Certified correlations of the spin-½ XX chain with a three-spin term

Each site n ∈ ℤ has a spin Sₙ of length ½ (ħ = 1), and

H = Σₙ [SˣₙSˣₙ₊₁ + SʸₙSʸₙ₊₁ + SˣₙSᶻₙ₊₁Sˣₙ₊₂ + SʸₙSᶻₙ₊₁Sʸₙ₊₂].

Bound the mean of O = SˣₙSᶻₙ₊₁Sˣₙ₊₂ + SʸₙSᶻₙ₊₁Sʸₙ₊₂, averaged over n, in every ground state, and then other correlations.

Bounds are rounded outwards (lower ones down, upper ones up). Widths come from the printed bounds.

The spectrum of O runs from −0.25 to 0.25. A matrix-product state of bond dimension χ = 48 has energy at most U = −0.3504 per site. A ground state of H is a trial state for H + tΣₙO, so if that operator's energy is at least L(t), then t⟨O⟩ ≥ L(t) − U.

For t = 1, that operator is the sum of the translates of

K = (1/6) (Sˣ₁Sˣ₂ + Sʸ₁Sʸ₂) + (1/3) (Sˣ₂Sˣ₃ + Sʸ₂Sʸ₃) + (1/3) (Sˣ₃Sˣ₄ + Sʸ₃Sʸ₄) + (1/6) (Sˣ₄Sˣ₅ + Sʸ₄Sʸ₅) + (2/3) (Sˣ₁Sᶻ₂Sˣ₃ + Sʸ₁Sᶻ₂Sʸ₃) + (2/3) (Sˣ₂Sᶻ₃Sˣ₄ + Sʸ₂Sᶻ₃Sʸ₄) + (2/3) (Sˣ₃Sᶻ₄Sˣ₅ + Sʸ₃Sᶻ₄Sʸ₅).

The lowest sectors of K begin at −0.437 for total Sᶻ = −3/2, −√2/3 ≈ −0.4714 for −½ and −√2/3 ≈ −0.4714 for ½. So ⟨O⟩ ≥ (−0.472 + 0.3504)/1 ≥ −0.122.

For t = −1, take

K = 0.5 (Sˣ₁Sˣ₂ + Sʸ₁Sʸ₂) + 0.5 (Sˣ₂Sˣ₃ + Sʸ₂Sʸ₃).

The sectors of K begin at −√2/4 ≈ −0.354 for total Sᶻ = ±½ and 0 for ±3/2. So ⟨O⟩ ≤ (−0.354 + 0.3504)/(−1) ≤ 0.004.

Averaged over translations, any state's density matrix on S₁…S₇ has equal marginals on its first and last six spins. Minimizing the energy over all such matrices, at round values of t picked with hindsight from the optimization below, gives:

t | L(t) | ⟨O⟩
−2 | −0.365 | ≤ 0.008
−1 | −0.327 | ≤ −0.023
−0.5 | −0.341 | ≤ −0.018
0.5 | −0.399 | ≥ −0.098
1 | −0.438 | ≥ −0.088
2 | −0.597 | ≥ −0.124

With t optimized for each side, and shown rounded, the interval closes as follows. Each row rests on separate certificates, which are not printed. Widths are fractions of the operator's spectral range.

cluster | L(0) | best t (lower, upper) | ⟨O⟩ | width | time
S₁S₂S₃ | −0.50001 | 3.88, −1.0 | −0.238 to 0.004 | 48% | 0.05 s
S₁…S₄ | −0.390 | 1.0, −1.3 | −0.150 to 0.003 | 31% | 0.08 s
S₁…S₅ | −0.386 | 1.0, −0.91 | −0.106 to −0.017 | 18% | 0.09 s
S₁…S₆ | −0.373 | 1.05, −0.67 | −0.105 to −0.022 | 17% | 0.2 s
S₁…S₇ | −0.365 | 1.0, −0.81 | −0.088 to −0.026 | 12% | 0.3 s

Without any U, S₁…S₇ allows −0.177 to 0.177; with U = −0.264 (χ = 1), −0.165 to 0.050; with U = −0.3428 (χ = 2), −0.095 to −0.017.

The same method bounds other means. The last two columns, from the density matrix that gives L(0) and from the trial state, are uncertified.

operator | spectral range | proved on S₁…S₇ | width | at L(0) | trial state
SˣₙSˣₙ₊₁ + SʸₙSʸₙ₊₁ | 1 | −0.325 to −0.263 | 6.2% | −0.306 | −0.296
SˣₙSᶻₙ₊₁Sˣₙ₊₂ + SʸₙSᶻₙ₊₁Sʸₙ₊₂ | 0.5 | −0.088 to −0.026 | 12% | −0.059 | −0.054
SᶻₙSᶻₙ₊₁ | 0.5 | −0.124 to −0.025 | 20% | −0.080 | −0.074
SᶻₙSᶻₙ₊₂ | 0.5 | −0.040 to 0.035 | 15% | −0.001 | 0.002
SˣₙSˣₙ₊₂ + SʸₙSʸₙ₊₂ | 1 | 0.158 to 0.264 | 11% | 0.214 | 0.201
SᶻₙSᶻₙ₊₃ | 0.5 | −0.031 to 0.058 | 18% | 0.009 | 0.012
SˣₙSˣₙ₊₃ + SʸₙSʸₙ₊₃ | 1 | −0.254 to −0.109 | 15% | −0.185 | −0.162
SᶻₙSᶻₙ₊₄ | 0.5 | −0.046 to 0.046 | 18% | −0.003 | 0.008
SˣₙSˣₙ₊₄ + SʸₙSʸₙ₊₄ | 1 | 0.099 to 0.254 | 16% | 0.185 | 0.143

These averages over n have consequences. The spins Sₙ and Sₙ₊₁ are entangled for at least some n, as −0.263 < −0.25, the limit for separable states. The signs of ⟨SᶻₙSᶻₙ₊₂⟩, ⟨SᶻₙSᶻₙ₊₃⟩ and ⟨SᶻₙSᶻₙ₊₄⟩ stay open.